Extended Bose–Hubbard model on the checkerboard lattice at filling 1/2

Each site of the infinite checkerboard lattice (a square lattice with both diagonals in every second square) holds any number of bosons, n = b†b. A site has 4 square bonds and 2 diagonal bonds.
H = −Σ_square K_ij − 2 Σ_diagonal K_ij + (2/3) Σ_square n_i n_j + (4/3) Σ_diagonal n_i n_j + Σ u_i, with K_ij = b_i†b_j + h.c. and u = 4n(n − 1).
Bound e, the lowest energy per site at mean density ⟨n⟩ = 1/2.

Bounds and percentage ranges are rounded outwards (lower ends down, upper ends up). Gaps and other percentages come from the printed numbers.

Anderson's bound writes H as a sum of overlapping cluster Hamiltonians h, each at least its lowest level. A chemical potential handles the density: replacing u by v = u + 1.4n shifts e by 0.7. Each h conserves N = Σ n, so small N can be diagonalized (levels at or near the minimum are rounded down, to certified floors). For the tail of large N, h is bounded by a sum of one-site floors, since ±K_ij ≤ n_i + n_j, and n_i n_j ≥ 0.
A square bond has h = −K₁₂ + (2/3)n₁n₂ + (1/8)(v₁ + v₂). On |1, 1⟩, |2, 0⟩ (symmetrized) it is [61/60, −2; −2, 1.35]. For N = 0…4 the lowest levels are 0, −0.8251, −0.824, 0.006, 1.664. For whole n the floor is 0.5n² − 1.325n ≥ n − 2.65 on each end, so h ≥ N − 5.3, which is at least −0.3 from N = 5 on.
A diagonal bond has 2 times the h of a square bond.
So e ≥ −0.7 + 2 × (−0.8251) − 1.6502 ≥ −4.001.

For the star of bonds around a site, let h be 0.59u + 1.52n at the centre, plus the mean of 0.21u + 0.65n − 2K + (4/3)n n_centre over its 4 square neighbours, plus the mean of 0.2u + 0.83n − 2K + (4/3)n n_centre over its 2 diagonal neighbours. For N = 0…7 the lowest levels are 0, −0.914, −1.302, −1.4564, −1.4574, −1.335, −1.102, −0.763, and none is below −0.322 from there to N = 17. For whole n the floor is 2.36n² − 4.84n ≥ 0.92n − 3.4 on the centre, 0.21n² − 0.5475n ≥ 0.92n − 2.5125 on each of 4 tips and 0.4n² − 0.985n ≥ 0.92n − 2.21 on each of 2 tips, so h ≥ 0.92N − 17.87, which is at least −1.31 from N = 18 on. The stars add up to H with u replaced by u + 3n, so e ≥ −1.5 − 1.4574 ≥ −2.958.

Trial states bound e from above. The best Gutzwiller product of one-site states that was found has probabilities P(0), P(1), … ≈ 0.561, 0.381, 0.055, 0.003, <0.001, … with |⟨b⟩| = 0.69. From its unrounded amplitudes, on-site energy 0.51, neighbours' interaction 0.667 and hopping −3.804 give e ≤ −2.627. Products of clusters of 2 sites, holding 1/2 of the diagonal bonds, give −2.659. Those of 3 sites, holding 2/3 of the diagonal bonds, give −2.670. Those of 4 sites, holding 1/2 of the square bonds and 1/2 of the diagonal bonds, give −2.685.

In the table, a cluster's bonds first have equal weights within a class, each with its share of its ends. Then each u, n, K_ij and n_i n_j gets its own weight. The chemical potential is optimized for every entry. Sectors up to the listed N (lower for a row's smaller clusters) are certified one by one, on symmetric states, which hold the lowest level by Perron–Frobenius. A star's rim is the bonds among its tips. A 4-clique is four mutually bonded sites. Gaps from the reweighted bounds to −2.685 are relative to T = 3.79, the size of the hopping energy in the cluster product.
clusters | sites | N ≤ | states in the largest sector | e ≥ (equal) | e ≥ (reweighted) | gap | seconds
bonds | 2, 2 | 24 | 13 | −4.001 | −4.001 | 35% | 0.1
triangles | 3 | 8 | 25 | −3.314 | −3.312 | 17% | 0.06
4-rings + diagonal bonds | 4, 2 | 10 | 47 | −3.642 | −3.536 | 22% | 0.07
4-cliques | 4 | 10 | 47 | −3.255 | −3.255 | 15% | 0.04
stars | 7 | 17 | 5104 | −2.969 | −2.957 | 7.2% | 2
stars with their rims | 7 | 17 | 16597 | −3.017 | −2.954 | 7.1% | 4

Once averaged over the lattice's symmetries, a state has the same ⟨n⟩, ⟨u⟩ and ⟨K⟩ throughout each class, and reweighting exploits that. The optimum of the equally weighted stars with their rims has these uncertified averages:
part | averages | its best share of the class's u or K
α: 1 site of degree 6 | ⟨n⟩ = 0.49, ⟨u⟩ = 0.411 | 0.57
β: 4 sites of degree 3 | ⟨n⟩ = 0.51, ⟨u⟩ = 0.378 | 0.24
γ: 2 sites of degree 3 | ⟨n⟩ = 0.49, ⟨u⟩ = 0.370 | 0.19
4 square bonds α–β | ⟨K⟩ = 0.93 | 1.00
2 diagonal bonds α–γ | ⟨K⟩ = 0.94 | 1.00
2 diagonal bonds β–β | ⟨K⟩ = 1.01 | <0.01
4 square bonds β–γ | ⟨K⟩ = 0.97 | <0.01
After reweighting, ⟨u⟩ = 0.413 on sites, ⟨K⟩ = 0.96 on square bonds and ⟨K⟩ = 0.98 on diagonal bonds. Leaving the weights of n, of u or of the bonds unoptimized gives −2.959, −2.979 or −3.013. With all weights free, also making equivalent sites agree on every P(n) up to n = 4 adds nothing visible. At the reweighted optimum (−2.954) the 7-site cluster has N = 3 and 4 with weights 0.50 and 0.50, and P(n) ≈ 0.550, 0.401, 0.048, 0.001, <0.001, … on a site of degree 6, against 0.558, 0.387, 0.053, 0.002, <0.001, … in the cluster product. Thus −2.954 ≤ e ≤ −2.685, and the Gutzwiller bound is too high by 1.5% to 8.7% of T.

With the hopping scaled by s, using reweighted stars:
s | e ≥ | Gutzwiller e ≤ | its largest |⟨b⟩|
1/4 | −0.199 | 0.039 | 0.61
1/2 | −1.065 | −0.783 | 0.66
3/4 | −1.998 | −1.687 | 0.68
5/4 | −3.930 | −3.585 | 0.69
3/2 | −4.909 (limited by the tail) | −4.555 | 0.70
2 | −6.882 | −6.512 | 0.70
As e is concave in s, the true hopping energy at s = 1 is at least (−6.882 + 2.685)/1 = −4.197 and at most (−2.685 + 0.199)/0.75 < −3.314.